An organic radical with 26 nuclei, in a field

An electron spin 1/2 has H = 200 Sᶻ + Σ A S·I (model values, MHz) with 4 × ¹⁴N (I = 1, A = 15), 6 × ¹H (I = 1/2, A = 5), 4 × ¹H (I = 1/2, A = 3), 6 × ¹H (I = 1/2, A = 2) and 6 × ¹H (I = 1/2, A = −1). Bound the lowest energy E at M = Sᶻ + Σ Iᶻ = −13/2, 1/2 and 15/2.

Bounds are rounded outwards (lower ones down, upper ones up), and the pieces' minima and the coefficients in Hψ/ψ are rounded down. Gains and percentages come from the printed bounds.

A star of bonds has no sign problem, so by Perron–Frobenius each group's total spin K is maximal in the lowest state, K = (4, 3, 2, 3, 3). Give each a piece A S·K + βSᶻ − μm, with m = Sᶻ + Kᶻ. These sum to H − μM if Σβ = 200 + 4μ, and then E ≥ μM + the sum of their minima. Their lower Breit–Rabi levels are −A/4 − μm − ½√(A²(K+½)² + 2Aβm + β²), or AK/2 ± β/2 − μm in the stretched states m = ±(K+½). With μ = 0, β = (125, 39, 20, 16, 0) gives E ≥ −95.000 − 27.719 − 13.362 − 11.282 − 1.500 = −148.863 at every M.

Barta's bound is E ≥ min Hψ/ψ for any ψ > 0, with the off-diagonal elements made negative. View a group as 2K qubits with n up, and take ψ = Π zⁿ. To the diagonal energy, flip-flops add −Σ|A|z(2K − n)/2 with the electron up, and −Σ|A|n/(2z) with it down.

M = −13/2. The basis state Sᶻ = −1/2, Kᶻ = (4, −2, −2, −3, −3) gives E ≤ −(200 + 15×4 − 5×2 − 3×2 − 2×3 + 1×3)/2 = −120.5. With μ = −3 the minima are:
  A = 15, β = 116.7, at m = 7/2: −3.75 + 10.5 − ½√(67.5² + 12253.5 + 116.7²) ≥ −80.470
  A = 5, β = 61.8, at m = −5/2: −1.25 − 7.5 − ½√(17.5² − 1545 + 61.8²) ≥ −34.150
  A = 3, β = 9, at m = −5/2 (stretched): 3 − 4.5 − 7.5 ≥ −9.000
  A = 2, β = 6, at m = −7/2 (stretched): 3 − 3 − 10.5 ≥ −10.500
  A = −1, β = −5.5, at m = −7/2 (stretched): −1.5 + 2.75 − 10.5 ≥ −9.250
So E ≥ −80.470 − 34.150 − 9.000 − 10.500 − 9.250 + 19.5 = −123.87. With z = (3, 1.1, 0.47, 0.27, 1), Hψ/ψ is at least:
  electron up, Σn = 8: −145.94 + 30n₁ + 5.25n₂ + 2.205n₃ + 1.27n₄, least at (0, 0, 0, 2, 6): −143.4
  electron down, Σn = 9: −58 − 10n₁ − 4.773n₂ − 4.692n₃ − 4.704n₄, least at (8, 1, 0, 0, 0): −142.773
So E ≥ −143.4 by Barta. Diagonalizing 1044 states certifies [−122.7648, −122.7647], with ⟨Kᶻ⟩ ≈ (3.93, −1.97, −1.98, −2.99, −3.00).

M = 1/2. The basis state Sᶻ = −1/2, Kᶻ = (4, 3, 0, −3, −3) gives E ≤ −(200 + 15×4 + 5×3 − 2×3 + 1×3)/2 = −136. With μ = −1.6 the minima are:
  A = 15, β = 116.5, at m = 7/2: −3.75 + 5.6 − ½√(67.5² + 12232.5 + 116.5²) ≥ −85.273
  A = 5, β = 35.9, at m = 5/2: −1.25 + 4 − ½√(17.5² + 897.5 + 35.9²) ≥ −22.213
  A = 3, β = 30.6, at m = −1/2: −0.75 − 0.8 − ½√(7.5² − 91.8 + 30.6²) ≥ −16.557
  A = 2, β = 14.4, at m = −7/2 (stretched): 3 − 7.2 − 5.6 ≥ −9.800
  A = −1, β = −3.8, at m = −7/2 (stretched): −1.5 + 1.9 − 5.6 ≥ −5.200
So E ≥ −85.273 − 22.213 − 16.557 − 9.800 − 5.200 − 0.8 = −139.843. With z = (2.95, 2.95, 4.17, 1.16, 1), Hψ/ψ is at least:
  electron up, Σn = 15: −198.23 + 29.625n₁ + 9.875n₂ + 7.755n₃ + 2.16n₄, least at (0, 0, 3, 6, 6): −162.005
  electron down, Σn = 16: −58 − 10.043n₁ − 3.348n₂ − 1.86n₃ − 1.863n₄, least at (8, 6, 0, 2, 0): −162.158
So E ≥ −162.158 by Barta. Diagonalizing 2583 states certifies [−137.9302, −137.9301], with ⟨Kᶻ⟩ ≈ (3.98, 2.98, 0.01, −2.98, −3.00).

M = 15/2. The basis state Sᶻ = −1/2, Kᶻ = (4, 3, 2, 2, −3) gives E ≤ −(200 + 15×4 + 5×3 + 3×2 + 2×2 + 1×3)/2 = −144. With μ = −0.83 the minima are:
  A = 15, β = 120, at m = 7/2: −3.75 + 2.905 − ½√(67.5² + 12600 + 120²) ≥ −89.666
  A = 5, β = 37, at m = 5/2: −1.25 + 2.075 − ½√(17.5² + 925 + 37²) ≥ −24.672
  A = 3, β = 20, at m = 3/2: −0.75 + 1.245 − ½√(7.5² + 180 + 20²) ≥ −12.117
  A = 2, β = 22, at m = 3/2: −0.5 + 1.245 − ½√(7² + 132 + 22²) ≥ −12.149
  A = −1, β = −2.32, at m = −7/2 (stretched): −1.5 + 1.16 − 2.905 ≥ −3.245
So E ≥ −89.666 − 24.672 − 12.117 − 12.149 − 3.245 − 6.225 = −148.074. With z = (4, 14, 24, 37, 1), Hψ/ψ is at least:
  electron up, Σn = 22: −761 + 37.5n₁ + 37.5n₂ + 37.5n₃ + 38n₄, least at (8, 6, 2, 0, 6): −161
  electron down, Σn = 23: −58 − 9.375n₁ − 2.679n₂ − 1.563n₃ − 1.028n₄, least at (8, 6, 4, 5, 0): −160.466
So E ≥ −161 by Barta. Diagonalizing 757 states certifies [−145.80511, −145.80510], with ⟨Kᶻ⟩ ≈ (3.99, 3.00, 1.99, 2.01, −3.00).

Each bound's distance from the upper end of E's enclosure, relative to that end's gain below the basis state. The last two bounds optimize a log ψ that is quadratic in the n's:
M | gain | pieces | Barta | quadratic, lower | quadratic, upper
−13/2 | 2.2647 | 49% | 911% | −123.69 (41%) | −122.7567 (0.35%)
1/2 | 1.9301 | 99.1% | 1255% | −138.82 (46%) | −137.9285 (0.083%)
15/2 | 1.8051 | 126% | 842% | −146.25 (25%) | −145.80503 (<0.01%)